A sum of squares for the Ising model in a tilted field on a star with three arms

Each site has a spin ½ with Pauli matrices X, Y, Z, and a string is a product of these. Enclose the lowest eigenvalue E₀ of
  (a) H = 3Z₁Z₂ + 3Z₁Z₃ + 3Z₁Z₄ − 2X₁ − 5X₂ − 5X₃ − 5X₄ − Z₁ − 2Z₂ − 2Z₃ − 2Z₄
  (b) H = 2Z₁Z₂ + 4Z₁Z₃ + 2Z₁Z₄ − 3X₁ − X₂ − 4X₃ − X₄ − Z₁ − 2Z₂ − Z₃ − 2Z₄

Bounds are rounded outwards (lower ones down, upper ones up). Unless stated otherwise, percentages come from the rounded numbers as printed.

(a) Giving each term its own lowest eigenvalue, E₀ ≥ −33. The aim is to write the energy as a constant plus squares A†A, whose means cannot be negative. H is unchanged by the site permutations (2 3 4) and (2 3). Average the ground state over the group that these generate, and write ≃ between operators that then have equal means. Then H ≃ 9Z₁Z₂ − 2X₁ − 15X₂ − Z₁ − 6Z₂. In A†A, two strings with real coefficients leave a cross term only if they commute, and a relative factor i reverses that. Take
  A₁ = 6 + 3Z₁Z₄ − 5X₄ − 2Z₄
    A₁² = 74 + 36Z₁Z₄ − 60X₄ − 24Z₄ − 12Z₁ ≃ 74 + 36Z₁Z₂ − 60X₂ − 24Z₂ − 12Z₁
  A₂ = 2 − 3X₁ + 2iY₁
    A₂†A₂ = 17 − 12X₁ + 12Z₁
Let W = 3A₁² + 2A₂†A₂, and compare it with the energy term by term:
operator | coefficient in W | in 12H
Z₁Z₂ | 3·36 = 108 | 108
X₁ | 2·(−12) = −24 | −24
X₂ | 3·(−60) = −180 | −180
Z₁ | 3·(−12) + 2·12 = −12 | −12
Z₂ | 3·(−24) = −72 | −72
1 | 3·74 + 2·17 = 256 | 0
So 12H ≃ W − 256. As ⟨W⟩ ≥ 0, E₀ ≥ −64/3 ≥ −21.3334.

For an upper bound, take these blocks side by side (unnormalized, with Z = 1 on ↑):
  |↑⟩ + 5|↓⟩ on site 1, with ⟨X₁⟩ = 5/13, ⟨Z₁⟩ = −12/13
  5|↑⟩ + 2|↓⟩ on site 2, with ⟨X₂⟩ = 20/29, ⟨Z₂⟩ = 21/29
  5|↑⟩ + 2|↓⟩ on site 3, with ⟨X₃⟩ = 20/29, ⟨Z₃⟩ = 21/29
  5|↑⟩ + 2|↓⟩ on site 4, with ⟨X₄⟩ = 20/29, ⟨Z₄⟩ = 21/29
A term's mean is the product of its parts' means in the blocks. This gives ⟨H⟩ = 3·(−12/13)·(21/29) + 3·(−12/13)·(21/29) + 3·(−12/13)·(21/29) − 2·(5/13) − 5·(20/29) − 5·(20/29) − 5·(20/29) + 12/13 − 2·(21/29) − 2·(21/29) − 2·(21/29) = −596/29 ≤ −20.5517.

Hence −21.3334 ≤ E₀ ≤ −20.5517, a gap of 3.8% of the trial energy's depth below the spectrum's mean (at 0). Numerically (uncertified) E₀ ≈ −20.7701, so the lower bound has 72% of the slack. Of the unrounded lower bound's slack in the ground state, in shares rounded to add up, the squares in turn hold 65%, 35%.

(b) Term by term, E₀ ≥ −23. H is unchanged by the site permutation (2 4). Average the ground state over the group that this generates, and write ≃ between operators that then have equal means. Then H ≃ 4Z₁Z₂ + 4Z₁Z₃ − 3X₁ − 2X₂ − 4X₃ − Z₁ − 4Z₂ − Z₃. Take
  A₁ = 3 + 2Z₁Z₂ − 3X₁ + iY₁ + iY₁Z₃
    A₁†A₁ = 24 + 12Z₁Z₂ − 18X₁ + 4X₁Z₂ + 4X₁Z₂Z₃ + 6Z₁ + 6Z₁Z₃ + 2Z₃
  A₂ = 4 + 2Z₁Z₃ − 3X₃ − Z₃ − iY₁Z₂
    A₂†A₂ = 31 + 16Z₁Z₃ − 24X₃ − 8Z₃ − 4Z₁ − 4X₁Z₂Z₃
  A₃ = 3 + Z₁Z₂ − X₂ − 2Z₂ − iY₁
    A₃†A₃ = 16 + 6Z₁Z₂ − 6X₂ − 12Z₂ − 4Z₁ − 2X₁Z₂
Let W = A₁†A₁ + A₂†A₂ + 2A₃†A₃:
operator | in W | in 6H
Z₁Z₂ | 12 + 2·6 = 24 | 24
Z₁Z₃ | 6 + 16 = 22 | 24
X₁ | −18 | −18
X₂ | 2·(−6) = −12 | −12
X₃ | −24 | −24
Z₁ | 6 − 4 + 2·(−4) = −6 | −6
Z₂ | 2·(−12) = −24 | −24
Z₃ | 2 − 8 = −6 | −6
X₁Z₂ | 4 + 2·(−2) = 0 | 0
X₁Z₂Z₃ | 4 − 4 = 0 | 0
1 | 24 + 31 + 2·16 = 87 | 0
So 6H ≃ W − 87 + 2Z₁Z₃. As ⟨W⟩ ≥ 0 and no string's mean exceeds 1 in size, E₀ ≥ (−87 − 2)/6 = −89/6 ≥ −14.8334.

For an upper bound, take these blocks side by side:
  |↑↑⟩ + |↑↓⟩ + 5|↓↑⟩ + 2|↓↓⟩ on sites 1 and 3, with ⟨X₁⟩ = 14/31, ⟨Z₁⟩ = −27/31, ⟨X₃⟩ = 22/31, ⟨Z₃⟩ = 21/31, ⟨Z₁Z₃⟩ = −21/31
  6|↑⟩ + |↓⟩ on site 2, with ⟨X₂⟩ = 12/37, ⟨Z₂⟩ = 35/37
  6|↑⟩ + |↓⟩ on site 4, with ⟨X₄⟩ = 12/37, ⟨Z₄⟩ = 35/37
This gives ⟨H⟩ = 2·(−27/31)·(35/37) + 4·(−21/31) + 2·(−27/31)·(35/37) − 3·(14/31) − 12/37 − 4·(22/31) − 12/37 + 27/31 − 2·(35/37) − 21/31 − 2·(35/37) ≤ −14.4376.

Hence −14.8334 ≤ E₀ ≤ −14.4376, a gap of 2.7% of the trial energy's depth below the spectrum's mean (at 0). Numerically E₀ ≈ −14.4990, so the lower bound has 84% of the slack. The squares hold 15%, 20%, 32%, and the leftover terms 33%.